O(2) quantum rotors on the plane of coupled ladders

Each site of the infinite plane of coupled ladders (a square lattice whose horizontal bonds are, column by column, rungs and links) has a unit vector n with 2 components, whose squared angular momentum L² has levels l². A site has 2 leg bonds, 1 rung bond and 1 link bond.
H = ½ Σ L_i² − 0.1 Σ_leg n_i·n_j − 0.05 Σ_rung n_i·n_j − 0.01 Σ_link n_i·n_j.
Bound the ground-state energy per site, e.

Bounds are rounded outwards (lower ones down, upper ones up). Gaps come from the printed bounds.

Write the coupling as −0.13n·γn, where the matrix γ has 5/13 on leg bonds, 5/26 on rung bonds and 1/26 on link bonds. Then −1 ≤ γ ≤ 1, and dropping L² gives e ≥ −0.13. Next give each bond the share |γ_ij| of its ends' kinetic energy. Its ground state is rotation invariant, and there it is |γ_ij| times the pendulum L² − 0.26 cos θ, with cos θ = n_i·n_j, which is tridiagonal on the zonal harmonics C_l, since cos θ C_l = ½(C_(l+1) + C_|l−1|). Its off-diagonal entries are negative, so putting any positive numbers in place of the C_l bounds it by the least ratio of a row's value to its C_l. Successive ratios C_l/C_(l−1) = 0.127, 0.0334, 1, 1, … give at least −0.03308. The shares add up to ½ per site, so e ≥ −0.0166.

Completing a square gives L_i² ≥ div F_i − F_i² for any tangent field F_i. For a matrix B = b(γ), let F_i be the part of (Bn)_i tangent to the sphere, and s = n_i·(Bn)_i. Then L_i² ≥ B_ii − s + s² − (Bn)_i², and s² − s ≥ −1/4. What is left of H is a quadratic form in unit vectors, which its extreme eigenvalue bounds, so
e ≥ ½ tr b − 1/8 − ½ max(b² + 0.26γ),
with the trace taken per site and the maximum over −1 ≤ γ ≤ 1. Closed walks, with steps u = 5/13, v = 5/26 and w = 1/26, give tr γ² = 2u² + v² + w² = 113/338 and tr γ⁴ = 6u⁴ + 12u²v² + 12u²w² + v⁴ + 4v²w² + w⁴ ≈ 0.201, while tr γ = tr γ³ = 0.
b = 0.585 − 0.222γ has tr b = 0.585 and b² + 0.26γ = 0.342225 + 0.00026γ + 0.049284γ² ≤ 0.3918, so e ≥ −0.0284.
b = 0.584 − 0.237γ − 0.056γ² has tr b ≈ 0.56528 and b² + 0.26γ = 0.341056 − 0.016816γ − 0.009239γ² + 0.026544γ³ + 0.003136γ⁴ ≤ 0.3448, so e ≥ −0.0148.
b = 0.577 − 0.225γ − 0.057γ² − 0.025γ³ has tr b ≈ 0.55794 and b² + 0.26γ = 0.332929 + 0.00035γ − 0.015153γ² − 0.0032γ³ + 0.014499γ⁴ + 0.00285γ⁵ + 0.000625γ⁶ ≤ 0.333, so e ≥ −0.0126.
The spherical model's b = √(0.3181 − 0.26γ) has tr b ≥ 0.54546 by Gauss quadrature, so e ≥ −0.0114.

From above, independent rotors with |ψ|² = exp(κ cos θ) have ⟨cos θ⟩ = m(κ) = I₁(κ)/I₀(κ) and energy (1/8)κm − 0.13m². No κ that was tried goes below 0. Let h = 0.26γn. The Jastrow state |ψ|² = exp(½β Σ n·h) has, by parts, the energy ((1/8)β − ½)⟨n·h⟩. Take β = 1.9. Given the neighbours, n·h has the mean |h|m(β|h|). As m(x)/x falls, |h| ≤ 0.26, and ⟨h²⟩ ≥ 0.0226 by Griffiths' inequality, ⟨n·h⟩ ≥ (113/1300)m(0.494) ≥ 0.02084, and e ≤ −0.0054.

The table collects the lower bounds, by the degree of b. Gaps to −0.0054 are relative to the best trial state's |e|, 0.0054.
method | e ≥ | gap | seconds
single bonds | −0.0166 | 207% | –
degree 1 | −0.0284 | 426% | 0.007
degree 2 | −0.0148 | 174% | 0.009
degree 3 | −0.0126 | 133% | 0.01
degree 5 | −0.0115 | 113% | 0.02
degree 8 | −0.0114 | 111% | 0.04
square root | −0.0114 | 111% | 0.2
So −0.0114 ≤ e ≤ −0.0054. Second-order perturbation theory gives −(0.01 + 1/2 × 0.0025 + 1/2 × 0.0001)/2 ≈ −0.0057, which isn't excluded. Spin waves give −0.13 + 1/2 × 0.480 ≈ 0.11, above a trial state.

With the coupling scaled, and the better lower bound's gap relative to the size of the upper bound:
factor | e ≥ (bonds) | e ≥ (square root) | e ≤ | state | gap
1/8 | −0.000266 | −0.000177 | −0.000088 | Jastrow | 101%
1/4 | −0.00106 | −0.00071 | −0.00035 | Jastrow | 103%
1/2 | −0.00420 | −0.00283 | −0.00140 | Jastrow | 102%
2 | −0.0614 | −0.0454 | −0.0202 | Jastrow | 125%
4 | −0.202 | −0.165 | −0.079 | product | 109%
16 | −1.394 | −1.245 | −1.119 | product | 11%